The spinless Salpeter equation for a particle of mass 2 in a potential that changes its power

In the continuum in three dimensions (ħ = c = 1), H = √(p² + 4) + V(r), with V = 0.5(1 + r²)^(3/2). Bound the lowest level E for ℓ = 0, 1 and 3. Gaps are relative to the kinetic energy, without the rest mass.

Bounds are rounded outwards (lower ones down, upper ones up). Gaps and other percentages come from the printed numbers.

Two local substitutes for the root give lower bounds. One is Herbst's inequality, which in the sector ℓ is |p| ≥ C/r with C = 2Γ(ℓ/2 + 1)²/Γ(ℓ/2 + ½)². It's applied after √(p² + 4) ≥ s|p| + 2√(1 − s²) for any s in [0, 1]. The other uses that the square root is operator monotone: for any φ(r), 4 + p² ≥ M = 4 + φ′ + (2ℓ + 2)φ/r − φ², so H ≥ V + √M if M ≥ 0. From above, the root lies below each tangent (4 + p² + μ²)/(2μ), which gives a Schrödinger operator, and Ritz's method can take it exactly in momentum space. All bounds are proved in interval arithmetic. Brackets show the gap to the best bound on the other side.

For ℓ = 0, where the kinetic energy is about 0.744 (uncertified):
- With C = 2/π and s = 0.5, V + 0.5C/r ≥ 1.3209, with its minimum at r ≈ 0.57, and the mass adds about 1.73205, so E ≥ 3.052 (98%).
- φ = 9.6r/(4 + r²) gives M = 4 + 28.8/(4 + r²) − 111.36r²/(4 + r²)² and E ≥ 3.676 (14%), tightest at r ≈ 0.81.
- φ = 17r/(4 + r²) − 2r/√(1 + r²) gives M = 4 − 6/√(1 + r²) − 4r²/(1 + r²) + 51/(4 + r²) + 2r²/(1 + r²)^(3/2) + 68r²/((4 + r²)√(1 + r²)) − 323r²/(4 + r²)² and E ≥ 3.709 (9.9%), tightest at r ≈ 0.84.
- The best φ solves a Klein–Gordon problem: a validated node count shows 4 + p² ≥ max(3.759 − V, 0)², so E ≥ 3.759 (3.2%).
- The nonrelativistic tangent μ = 2 adds 2 to the level of p²/4 + V, at most 1.9543, so E ≤ 3.955 (26%).
- The tangent μ = 2.76 adds about 2.1046 to the level of p²/5.52 + V, at most 1.7231, so E ≤ 3.828 (9.3%).
- The radial function e^(−2.2r) has ⟨V⟩ ≈ 1.1040 and ⟨p²⟩ = 4.84, so Jensen's inequality would put its kinetic term below 2.9733. Its momentum density, ∝ p²/(p² + 4.84)⁴, gives about 2.8351, so E ≤ 3.940 (24%).
- Polynomials of 4, 6 and 8 terms times e^(−8r) give E ≤ 3.9521, 3.7871 and 3.7828 (1.2 s).
So 3.759 ≤ E ≤ 3.7828, a gap of 3.2%. The last Ritz step gained 18% of that.

For ℓ = 1, where the kinetic energy is about 1.26 (uncertified):
- With C = π/2 and s = 0.69, V + 0.69C/r ≥ 2.403, with its minimum at r ≈ 0.82, and the mass adds about 1.448, so E ≥ 3.85 (59%).
- φ = 11.6r/(4 + r²) gives M = 4 + 58/(4 + r²) − 157.76r²/(4 + r²)² and E ≥ 4.45 (12%), tightest at r ≈ 0.96.
- φ = 13.8r/(4 + r²) − 0.53r/√(0.25 + r²) gives M = 4 − 2.65/√(0.25 + r²) − 0.2809r²/(0.25 + r²) + 69/(4 + r²) + 0.53r²/(0.25 + r²)^(3/2) + 14.628r²/((4 + r²)√(0.25 + r²)) − 218.04r²/(4 + r²)² and E ≥ 4.48 (9.5%), tightest at r ≈ 0 and 0.94.
- The best φ gives E ≥ 4.574 (2.0%).
- The nonrelativistic tangent μ = 2 adds 2 to the level of p²/4 + V, at most 2.9976, so E ≤ 4.998 (34%).
- The tangent μ = 3.3 adds about 2.2561 to the level of p²/6.6 + V, at most 2.4022, so E ≤ 4.659 (6.7%).
- The radial function r e^(−2.9r) has ⟨V⟩ ≈ 1.3853 and ⟨p²⟩ = 8.41, so Jensen's inequality would put its kinetic term below 3.5228. Its momentum density, ∝ p⁴/(p² + 8.41)⁶, gives about 3.3720, so E ≤ 4.758 (15%).
- Polynomials of 4, 6 and 8 terms times r e^(−8r) give E ≤ 4.72486, 4.59994 and 4.59945 (1.4 s).
So 4.574 ≤ E ≤ 4.59945, a gap of 2.0%. The last Ritz step gained 1.9% of that.

For ℓ = 3, where the kinetic energy is about 2.27 (uncertified):
- With C = 9π/8 and s = 0.85, V + 0.85C/r ≥ 4.373, with its minimum at r ≈ 1.1, and the mass adds about 1.054, so E ≥ 5.42 (32%).
- φ = 15.5r/(4 + r²) gives M = 4 + 139.5/(4 + r²) − 271.25r²/(4 + r²)² and E ≥ 5.95 (8.2%), tightest at r ≈ 1.2.
- φ = 20r/(4 + r²) − 1.04r/√(0.25 + r²) gives M = 4 − 9.36/√(0.25 + r²) − 1.0816r²/(0.25 + r²) + 180/(4 + r²) + 1.04r²/(0.25 + r²)^(3/2) + 41.6r²/((4 + r²)√(0.25 + r²)) − 440r²/(4 + r²)² and E ≥ 5.99 (6.4%), tightest at r ≈ 0 and 1.2.
- The best φ gives E ≥ 6.115 (0.92%).
- The nonrelativistic tangent μ = 2 adds 2 to the level of p²/4 + V, at most 5.2156, so E ≤ 7.216 (49%).
- The tangent μ = 4.3 adds about 2.6151 to the level of p²/8.6 + V, at most 3.5904, so E ≤ 6.206 (4.0%).
- The radial function r³ e^(−4.1r) has ⟨V⟩ ≈ 1.8834 and ⟨p²⟩ = 16.81, so Jensen's inequality would put its kinetic term below 4.5618. Its momentum density, ∝ p⁸/(p² + 16.81)¹⁰, gives about 4.4038, so E ≤ 6.288 (7.6%).
- Polynomials of 4, 6 and 8 terms times r³ e^(−6r) give E ≤ 6.14361, 6.13644 and 6.13598 (2.1 s).
So 6.115 ≤ E ≤ 6.13598, a gap of 0.92%. The last Ritz step gained 2.2% of that.

The step from ℓ = 0 to ℓ = 1 is therefore between 0.791 and 0.841.